Weighted cluster bounds for the ionic Hubbard model on the square lattice with flux π at n = 3/4

Spin-½ electrons move on an infinite two-dimensional lattice with sites A, B, C and D in each cell. Each cell's bonds, with the far end's cell offset in brackets, are A–B, A–C, C–D, B–A(1,0), D–C(1,0), C–A(0,1), with t = 1; B–D, D–B(0,1), with t = −1. Each site has four bonds.

  H = −Σ_bonds t T_ij + Σ_sites [U d_i + ε n_i],

with T_ij = Σ_σ (c†_iσ c_jσ + h.c.), n_i = n_i↑ + n_i↓ and d_i = n_i↑ n_i↓. Here U = 2; ε = 1 on A and D; ε = −1 on B and C. There are n = 3/4 electrons per site, or 3 per cell, and e is the ground-state energy per site. How well do clusters of 2 to 8 sites, and stars, bound e from below?

Bounds are rounded outwards (lower ones down, upper ones up), and levels are rounded down unless marked “about”. Unless stated otherwise, gaps and percentages come from the printed numbers.

Single bonds. Sharing each site's terms equally among its bonds writes H as a sum of two-site operators h.
  8 per cell (1 = A, 2 = B): h = −T_12 + 0.5(d_1 + d_2) + 0.25 n_1 − 0.25 n_2. Its covalent and two ionic singlets form [[0, −√2, −√2], [−√2, 1, 0], [−√2, 0, 0]]. With N = 0 to 4 electrons the lowest levels are 0, −0.25√17 ≥ −1.0308, −1.8137, 0.5 − 0.25√17 ≥ −0.5308 and 1.
A bond holds N = 3/2 on average, and the cheapest mixture has N = 1 and 2, with weights 1/2 and 1/2, so e ≥ 2 × [1/2 × (−1.0308) + 1/2 × (−1.8137)] = −2.8445.

Stars. Give each site its own terms and half of each of its bonds. Its neighbours then enter through a single orbital 2, with hopping ½√(Σt²).
  A and D: Σt² = 4 × 1², so h = −T_12 + 2 d_1 + n_1, with lowest levels 0, 0.5 − 0.5√5 ≥ −0.6181, −1.1414, 2.5 − 0.5√13 ≥ 0.6972 and 4 for N = 0 to 4.
  B and C: Σt² = 4 × 1², so h = −T_12 + 2 d_1 − n_1, with lowest levels 0, −0.5 − 0.5√5 ≥ −1.6181, −0.5 − 0.5√17 ≥ −2.5616, −0.5 − 0.5√5 ≥ −1.6181 and 0 for N = 0 to 4.
So e ≥ [2 × (−1.1414) + 2 × (−2.5616)]/4 = −1.8515.

Upper bounds come from trial states. Uncorrelated sites, filled at random so as to minimize just the on-site terms, have energy −0.25. A Hartree–Fock state with no appreciable local spins and about equal densities on equivalent sites gives e ≤ −1.4836. Separate strips holding 7/8 of the bonds, in matrix-product states of bond dimension 50, give e ≤ −1.3689. A gap is the distance from a lower bound to −1.4836, relative to the energy −0.25 + 1.4836 = 1.2336 gained over the uncorrelated sites.

Anderson's clusters. Averaging a ground state over the lattice's symmetries keeps its energy and gives equivalent terms equal means. The equivalent sites are A ~ D and B ~ C. Symmetries may change signs of c, so within a type a hopping on a bond of opposite t counts with a minus sign. So if a cluster operator h has the same total coefficient, for each type of term, as one cell of H − μ Σ n_i, then 4e − 3μ = ⟨h⟩, which is at least the lowest level λ of h over all sectors of particle number and Sᶻ. Each bound has its own best μ, and a cluster's means refer to a mixture of the lowest states of h with the right density. The table gives the lower bound on e when each total is shared equally, and when the shares are optimized. Sites are named by position, so B10 is site B of cell (1,0).
row | sites | shape | bonds | largest sector | equal weights | optimized | gap | seconds
(a) | A00 B00 C00 | path | 2 | 9 | −2.4966 | −2.4966 | 82% | <0.1
(b) | A00 B00 C00 D00 | 4-ring | 4 | 36 | −2.0013 | −2.0013 | 42% | <0.1
(c) | A00 B00 D00 A10 | star | 3 | 36 | −2.3471 | −2.3471 | 70% | <0.1
(d) | A00 B00 C00 D00 A01 | 4-ring, one dangling site | 5 | 100 | −2.1805 | −1.9982 | 42% | 0.3
(e) | B00 C00 D00 B01 C10 | star | 4 | 100 | −1.7980 | −1.7980 | 25% | <0.1
(f) | A00 B00 C00 D00 A01 B01 | two 4-rings | 7 | 400 | −1.9679 | −1.8944 | 33% | 0.4
(g) | A00 B00 C00 D00 B01 C10 | 4-ring, two dangling sites | 6 | 400 | −1.9907 | −1.7847 | 24% | 0.9
(h) | A00 B00 C00 D00 A01 B01 C10 | two 4-rings, one dangling site | 8 | 1225 | −1.9645 | −1.7720 | 23% | 2
(i) | B00 C00 D00 A01 B01 D01 C10 A11 | two 4-rings, two dangling sites | 9 | 4900 | −2.0215 | −1.7673 | 23% | 12
With equal weights (d), (f), (g), (h) and (i) each lose to some smaller cluster. Optimized, (g) with 6 sites beats every equal-weight row. At equal size, optimized (e) beats (d) and (g) beats (f) despite having fewer bonds.

Number the sites as listed, from 1. Row (d) has bonds 12 13 24 34 35. Its optimized weights, at μ = −1.98, round to
  h = −1.99 T_12 − 1.99 T_13 + 1.99 T_24 − 1.99 T_34 − 0.04 T_35 + 2.04 d_1 + 2.03 d_4 − 0.07 d_5 + 1.95 d_2 + 2.05 d_3 + 2.96 n_1 + 2.96 n_4 + 0.04 n_5 + 0.99 n_2 + 0.97 n_3.
With 0, 1, 2, … electrons the lowest levels are about 0.00, −1.02, −2.028, −2.056, −2.050, −2.054, −1.98, 3.91, 9.89, 16.85, 23.84. The proved minimum gives e ≥ [−2.0564 − 1.98 × 3]/4 = −1.9991. A separate certificate, not shown, has less rounded coefficients, and its own minimum over all particle numbers gives −1.9982.

Row (f) has bonds 12 13 24 34 35 46 56. Its optimized weights, at μ = −1.67, round to
  h = −2.17(T_12 + T_56)/2 − 1.96(T_13 + T_35)/2 + 2.4(T_24 + T_46)/2 − 1.47 T_34 + 1.55(d_1 + d_5)/2 + 2.45 d_4 + 1.87(d_2 + d_6)/2 + 2.13 d_3 + 2.82(n_1 + n_5)/2 + 2.52 n_4 + 0.72(n_2 + n_6)/2 + 0.62 n_3.
The levels are about 0.00, −0.99, −1.83, −2.520, −2.569, −2.568, −2.36, 0.15, 2.87, 6.41, 10.15, 15.16, 21.36. The proved minimum gives e ≥ [−2.5686 − 1.67 × 3]/4 ≥ −1.8947. A separate certificate with less rounded coefficients gives −1.8944.

Row (g) has bonds 12 13 24 34 45 46. Its optimized weights, at μ = −0.46, round to
  h = −0.1 T_12 − 0.1 T_13 + 1.98 T_24 − 1.98 T_34 + 1.92 T_45 − 1.92 T_46 + 0.04 d_1 + 3.96 d_4 + 1.21 d_2 + 1.21 d_3 + 0.79 d_5 + 0.79 d_6 + 0.07 n_1 + 2.85 n_4 − 0.37 n_2 − 0.37 n_3 − 0.17 n_5 − 0.17 n_6.
The levels are about 0.00, −2.92, −5.42, −5.66, −5.759, −5.761, −5.739, −5.53, −4.97, −4.31, −3.53, 2.96, 11.68. The proved minimum gives e ≥ [−5.7607 − 0.46 × 3]/4 ≥ −1.7852. A separate certificate with less rounded coefficients gives −1.7847.

Row (h) has bonds 12 13 24 34 35 46 47 56. In its certificate, at μ = −0.55, h is the sum over rows of the coefficient times the average of the operators.
operators | equal share | mean at equal shares (uncertified) | optimized coefficient, rounded
T_ij, total −8:
  T_12, T_56 | 1/4 | 1.15 | −0.32
  T_13, T_35 | 1/4 | 1.09 | −0.42
  −T_24, −T_46 | 1/4 | 0.86 | −3.6
  T_34 | 1/8 | 0.87 | −1.97
  T_47 | 1/8 | 1.13 | −1.69
d_i on A and D, total 4:
  d_1, d_5 | 2/3 | 0.05 | 0.24
  d_4 | 1/3 | 0.10 | 3.76
d_i on B and C, total 4:
  d_2, d_6 | 1/2 | 0.22 | 1.63
  d_3 | 1/4 | 0.30 | 1.82
  d_7 | 1/4 | 0.04 | 0.55
n_i on A and D, total 3.1:
  n_1, n_5 | 2/3 | 0.53 | 0.4
  n_4 | 1/3 | 0.67 | 2.7
n_i on B and C, total −0.9:
  n_2, n_6 | 1/2 | 1.03 | −0.27
  n_3 | 1/4 | 1.13 | −0.45
  n_7 | 1/4 | 0.49 | −0.18
The levels are about 0.00, −2.70, −4.99, −5.30, −5.425, −5.439, −5.436, −5.31, −4.96, −4.51, −3.87, −3.16, −1.99, 4.16, 12.40. The proved minimum gives e ≥ [−5.4391 − 0.55 × 3]/4 ≥ −1.7723. A separate certificate with less rounded coefficients gives −1.7720. Equal weights let ⟨n_3⟩ exceed ⟨n_7⟩ by 0.64, and the optimum brings both to about 0.93.

Reweighting (h) gains 0.1925, or 40% of its gap at equal weights. By the unrounded bounds of separate runs, reweighting only n_i gives 30% of that gain, only T_ij gives 26% and only d_i gives 25%. Reweighting all but n_i gives 72%, all but T_ij gives 31% and all but d_i gives 88%.

The gap 0.2884 of (h) splits among the terms of H by the difference of their uncertified means (each T as on the first bond of its type):
term | coefficient per site | mean in the bound | in the best trial state | part of the gap
T_ij | −2 | 0.8913 | 0.7738 | 0.235
d_i on A and D | 1 | 0.0616 | 0.0630 | 0.001
d_i on B and C | 1 | 0.1308 | 0.2490 | 0.118
n_i on A and D | 0.5 | 0.5683 | 0.5020 | −0.033
n_i on B and C | −0.5 | 0.9317 | 0.9980 | −0.033

Result: −1.7673 ≤ e ≤ −1.4836, a gap of 23%. The lower bound comes from row (i), by a separate certificate that is not shown.